Interstitial ordering on the stacked triangular lattice, with V₁, V₂, V₃ and V₃′

The infinite stacked triangular lattice consists of the integer points (x, y, z), with metric R² = x² + xy + y² + 2z². Each site has an occupation n = 0 or 1, and H = Σ V nᵢnⱼ, counting each pair once, with couplings labelled by symmetry class. The particles model guest atoms in the galleries of a layered host, ignoring any lower symmetry of the host.

class | R² | example | pairs per site
1 | 1 | (0,0,0) to (1,0,0) | 3
2 | 2 | (0,0,0) to (0,0,1) | 1
3 | 3 | (0,0,0) to (1,0,1), Δz = ±1 | 6
3′ | 3 | (0,0,0) to (1,1,0), Δz = 0 | 3

Bound the least energy per site E₀ at each filling θ from 0 to 1/2, for (V₁, V₂, V₃, V₃′) = (5, −1, 1, 1), (10, −7, −2, 4), (6, 1, 2, −1), (10, 1, −6, −4), (6, 3, −2, 5) and (20, 5, 6, 4).

With spatial averages θ = ⟨n⟩ and P = ⟨nᵢnⱼ⟩, the energy per site is E = 3V₁P₁ + V₂P₂ + 6V₃P₃ + 3V₃′P₃′. An inequality that holds in every state of a small cluster can be averaged over all the cluster's symmetry images. That makes it a linear constraint on these moments in any configuration, periodic or not. Below, a, b, c, … are the values on a cluster's sites, in order, and brackets give the classes of their pairs. Coexisting domains of two structures attain the chord between their points (θ, E). Kanamori's method proves a chord to be E₀ by writing E minus the chord as a sum of nonnegative terms.

For (5, −1, 1, 1), E = 15P₁ − P₂ + 6P₃ + 3P₃′. A search of periodic cells suggests these structures, with moments (θ, P₁, P₂, P₃, P₃′):
I: the empty lattice; (0, 0, 0, 0, 0); E = 0
II: particles only at (0,0,0), with periods (0,0,1), (2,0,0), (0,2,0) (4-site cell); (1/4, 0, 1/4, 0, 0); E = −1/4
III: particles only where x − y ≡ 0 mod 3 (3-site cell); (1/3, 0, 1/3, 0, 1/3); E = 2/3
IV: particles only where y ≡ 0 mod 2 (2-site cell); (1/2, 1/6, 1/2, 1/6, 1/6); E = 7/2

On the pair a (0,0,0), b (0,0,1) [in class 2], L₁ = ⟨b(1−a)⟩ = θ − P₂ ≥ 0.
Chord I–II is exact, as E + θ = L₁ + 15P₁ + 6P₃ + 3P₃′ ≥ 0.
On the rhombus a (0,0,0), b (1,0,0), c (0,1,0), d (1,1,0) [ab, ac, bc, bd, cd in class 1; ad in 3′], the integer N = a+b+c+d has ⟨N⟩ = 4θ and ⟨N²⟩ = 4θ + 10P₁ + 2P₃′, so (N−1)(N−2) ≥ 0 gives L₂ = 1 − 4θ + 5P₁ + P₃′ ≥ 0.
Chord II–III is exact, as E − (11θ − 3) = L₁ + 3L₂ + 6P₃ ≥ 0.
On (0,0,0), (1,0,0), (0,1,0) [all pairs in class 1], (a+b+c−1)(a+b+c−2) ≥ 0 gives L₃ = 1 − 3θ + 3P₁ ≥ 0.
On the tetrahedron a (0,0,0), b (1,1,0), c (1,0,1), d (0,1,1) [cd in 1; ac, ad, bc, bd in 3; ab in 3′], N = a+b+c+d has ⟨N⟩ = 4θ and ⟨N²⟩ = 4θ + 2P₁ + 8P₃ + 2P₃′, so (N−1)(N−2) ≥ 0 gives L₄ = 1 − 4θ + P₁ + 4P₃ + P₃′ ≥ 0.
Chord III–IV is exact, as E − (17θ − 5) = L₁ + (3/2)L₂ + 2L₃ + (3/2)L₄ ≥ 0.

So at chemical potential μ the ground state has θ = 1/4 for −1 < μ < 11 and θ = 1/3 for 11 < μ < 17. A linear program at fixed θ also bounds E₀, starting from the range that the one-site moment leaves each term alone (Fréchet's inequalities). The table gives its bound at the θ of II, III and IV as larger clusters are admitted, and the worst gap there, relative to the 9/4 by which IV beats a random arrangement with the same θ, which has E = 23/4.

θ | 1/4 | 1/3 | 1/2 | gap
each term alone (Fréchet) | −1/4 | −1/3 | −1/2 | 178%
plus L on ≤ 3 sites | −1/4 | −1/3 | 2 | 67%
plus L on ≤ 4 sites | −1/4 | 2/3 | 7/2 | 0

For (10, −7, −2, 4), E = 30P₁ − 7P₂ − 12P₃ + 12P₃′. The candidates are:
I: θ = 0, E = 0
II: θ = 1/4, E = −7/4
IV: θ = 1/2, E = 3/2

On a (0,0,0), b (1,0,0), c (0,1,0), d (0,0,1), e (1,0,1) [ab, ac, bc, de in 1; ad, be in 2; ae, bd, cd, ce in 3], N = a+b+c−d−e has ⟨N⟩ = θ and ⟨N²⟩ = 5θ + 8P₁ − 4P₂ − 8P₃, so N(N−1) ≥ 0 gives L₅ = θ + 2P₁ − P₂ − 2P₃ ≥ 0.
Chord I–II is exact, as E + 7θ = L₁ + 6L₅ + 18P₁ + 12P₃′ ≥ 0.
On the centred triangle a (1,−1,0), b (−1,0,0), c (0,0,0), d (0,1,0) [ac, bc, cd in 1; ab, ad, bd in 3′], N = a+b+c+d has ⟨N⟩ = 4θ and ⟨N²⟩ = 4θ + 6P₁ + 6P₃′, so (N−1)(N−2) ≥ 0 gives L₆ = 1 − 4θ + 3P₁ + 3P₃′ ≥ 0.
Chord II–IV is exact, as E − (13θ − 5) = L₁ + (3/2)L₂ + 6L₅ + (7/2)L₆ ≥ 0.
So θ = 1/4 for −7 < μ < 13. At θ = 1/2 the linear program's bound, with Fréchet's inequalities always kept, drops from 3/2 to −5/2 without L₅ and 1/10 without L₆. No other single L matters there.

For (6, 1, 2, −1), E = 18P₁ + P₂ + 12P₃ − 3P₃′. The candidates are:
I: θ = 0, E = 0
V: particles only where 2x − 2y + 3z ≡ 0 mod 6 (6-site cell); (1/6, 0, 0, 0, 1/6); E = −1/2
III: θ = 1/3, E = −2/3
VI: particles only where 2x − 2y + 3z ≡ 0, 1, 3 mod 6 (6-site cell); (1/2, 1/6, 1/3, 1/6, 1/2); E = 23/6

On (0,0,0), (1,1,0) [in class 3′], L₇ = ⟨b(1−a)⟩ = θ − P₃′ ≥ 0.
Chord I–V is exact, as E + 3θ = 3L₇ + 18P₁ + P₂ + 12P₃ ≥ 0.
On a (0,0,0), b (1,0,0), c (0,1,0), d (0,0,1), e (1,0,1), f (0,1,1) [ab, ac, bc, de, df, ef in 1; ad, be, cf in 2; ae, af, bd, bf, cd, ce in 3], N = a+b+c+d+e+f has ⟨N⟩ = 6θ and ⟨N²⟩ = 6θ + 12P₁ + 6P₂ + 12P₃, so (N−1)(N−2) ≥ 0 gives L₈ = 1 − 6θ + 6P₁ + 3P₂ + 6P₃ ≥ 0.
Chord V–III is exact, as E − (−θ − 1/3) = 3L₇ + (1/3)L₈ + 16P₁ + 10P₃ ≥ 0.
On (0,0,0), (0,1,0), (1,0,1) [ab in 1; ac, bc in 3], (a+b+c−1)(a+b+c−2) ≥ 0 gives L₉ = 1 − 3θ + P₁ + 2P₃ ≥ 0.
On the sites of L₈, N = a+b+c+d+e+f has ⟨N⟩ = 6θ and ⟨N²⟩ = 6θ + 12P₁ + 6P₂ + 12P₃, so (N−2)(N−3) ≥ 0 gives L₁₀ = 1 − 4θ + 2P₁ + P₂ + 2P₃ ≥ 0.
Chord III–VI is exact, as E − (27θ − 29/3) = (11/3)L₃ + 3L₇ + 5L₉ + L₁₀ ≥ 0.
So θ = 1/6 for −3 < μ < −1 and θ = 1/3 for −1 < μ < 27.

For (10, 1, −6, −4), E = 30P₁ + P₂ − 36P₃ − 12P₃′. The candidates are:
I: θ = 0, E = 0
VII: particles only where x − y − z ≡ 0 mod 3 (3-site cell); (1/3, 0, 0, 1/6, 1/3); E = −10
VIII: particles only where 2x − 2y + 3z ≡ 0, 1, 2 mod 6 (6-site cell); (1/2, 1/6, 0, 1/3, 1/2); E = −13

On the sites of L₉, (a+b−c)(a+b−c−1) ≥ 0 gives L₁₁ = θ + P₁ − 2P₃ ≥ 0.
Chord I–VII is exact, as E + 30θ = 12L₇ + 18L₁₁ + 12P₁ + P₂ ≥ 0.
Chord VII–VIII is exact, as E − (−18θ − 4) = 4L₃ + 12L₇ + 18L₁₁ + P₂ ≥ 0.
So θ = 1/3 for −30 < μ < −18. At θ = 1/2 the linear program's bound drops from −13 to −107/8 without L₃ and −33/2 without L₁₁. No other single L matters there.

For (6, 3, −2, 5), E = 18P₁ + 3P₂ − 12P₃ + 15P₃′. The candidates are:
I: θ = 0, E = 0
IX: particles only at (0,0,0), with periods (1,0,1), (1,0,−1), (0,2,0) (4-site cell); (1/4, 0, 0, 1/12, 0); E = −1
X: particles only where y + z ≡ 0 mod 2 (2-site cell); (1/2, 1/6, 0, 1/3, 1/6); E = 3/2

On the regular tetrahedron a (1,−1,0), b (−1,0,0), c (0,1,0), d (0,0,1) [ad, bd, cd in 3; ab, ac, bc in 3′], N = a+b+c−d has ⟨N⟩ = 2θ and ⟨N²⟩ = 4θ − 6P₃ + 6P₃′, so N(N−1) ≥ 0 gives L₁₂ = θ − 3P₃ + 3P₃′ ≥ 0.
Chord I–IX is exact, as E + 4θ = 4L₁₂ + 18P₁ + 3P₂ + 3P₃′ ≥ 0.
On the tetrahedron a (0,0,0), b (0,1,0), c (1,1,0), d (1,0,1) [ab, bc in 1; ad, bd, cd in 3; ac in 3′], N = a+b+c−d has ⟨N⟩ = 2θ and ⟨N²⟩ = 4θ + 4P₁ − 6P₃ + 2P₃′, so N(N−1) ≥ 0 gives L₁₃ = θ + 2P₁ − 3P₃ + P₃′ ≥ 0.
Chord IX–X is exact, as E − (10θ − 7/2) = (7/2)L₂ + (15/4)L₁₂ + (1/4)L₁₃ + 3P₂ ≥ 0.
So θ = 1/4 for −4 < μ < 10. At θ = 1/2 the linear program's bound drops from 3/2 to 4/3 without L₁₂. No other single L matters there.

For (20, 5, 6, 4), E = 60P₁ + 5P₂ + 36P₃ + 12P₃′. The candidates are:
I: θ = 0, E = 0
XI: particles only at (0,0,0), with periods (2,0,0), (0,2,0), (0,0,2) (8-site cell); (1/8, 0, 0, 0, 0); E = 0
II: θ = 1/4, E = 5/4
III: θ = 1/3, E = 17/3
IV: θ = 1/2, E = 41/2

Chord I–XI is exact, as E = 60P₁ + 5P₂ + 36P₃ + 12P₃′ ≥ 0.
On a (1,−1,0), b (0,0,0), c (1,0,0), d (2,0,0), e (0,1,0), f (1,1,0), g (1,−1,1), k (0,0,1), l (1,0,1), m (2,0,1), o (0,1,1), p (1,1,1), add these lines, whose means follow the arrows:
  −2(b + c + e + f + k + l + o + p) → −16θ
  2(ab + bc + be + ce + cf + df + ef + gk + kl + ko + lo + lp + mp + op) → 28P₁
  2(bk + cl + eo + fp) → 8P₂
  2(ak + al + bg + bl + bo + cg + ck + cm + co + cp + dl + dp + ek + el + ep + fl + fm + fo) → 36P₃
  2(ae + bf + de + go + kp + mo) + ad + gm → 14P₃′
  2(bp + fk) − 2(am + dg) → 0, in a further class 5, with R² = 5
Over 2¹² states the least sum is −2, so L₁₄ = 1 − 8θ + 14P₁ + 4P₂ + 18P₃ + 7P₃′ ≥ 0.
Chord XI–II is exact, as E − (10θ − 5/4) = (5/4)L₁₄ + (85/2)P₁ + (27/2)P₃ + (13/4)P₃′ ≥ 0.
On a (0,0,0), b (1,0,0), c (0,1,0), d (1,1,0), e (1,0,1) [ab, ac, bc, bd, cd in 1; be in 2; ae, ce, de in 3; ad in 3′], N = a+b+c+d+e has ⟨N⟩ = 5θ and ⟨N²⟩ = 5θ + 10P₁ + 2P₂ + 6P₃ + 2P₃′, so (N−1)(N−2) ≥ 0 gives L₁₅ = 1 − 5θ + 5P₁ + P₂ + 3P₃ + P₃′ ≥ 0.
Chord II–III is exact, as E − (53θ − 12) = 7L₂ + 5L₁₅ + 21P₃ ≥ 0.
On a (0,0,0), b (1,0,0), c (2,0,0), d (0,1,0), e (1,1,0), f (0,2,0), g (1,0,1), k (0,1,1), l (1,1,1), add:
  −2(a + c + f) − 3(g + k + l) − 4(b + d + e) → −27θ
  2(bd + be + de) + ab + ad + bc + ce + df + ef + gk + gl + kl → 15P₁
  bg + dk + el → 3P₂
  ag + ak + bk + bl + cg + cl + dg + dl + eg + ek + fk + fl → 12P₃
  ae + bf + cd → 3P₃′
Over 2⁹ states the least sum is −7, so L₁₆ = 7 − 27θ + 15P₁ + 3P₂ + 12P₃ + 3P₃′ ≥ 0.
Chord III–IV is exact, as E − (89θ − 24) = 3L₂ + (16/3)L₃ + 4L₄ + (5/3)L₁₆ ≥ 0.
So θ = 1/8 for 0 < μ < 10, θ = 1/4 for 10 < μ < 53 and θ = 1/3 for 53 < μ < 89. At θ = 1/2 the linear program's bound drops from 41/2 to 59/3 without L₁₆. No other single L matters there.

The searches whose results were kept took 0.4 s, with candidate clusters and inequalities already listed.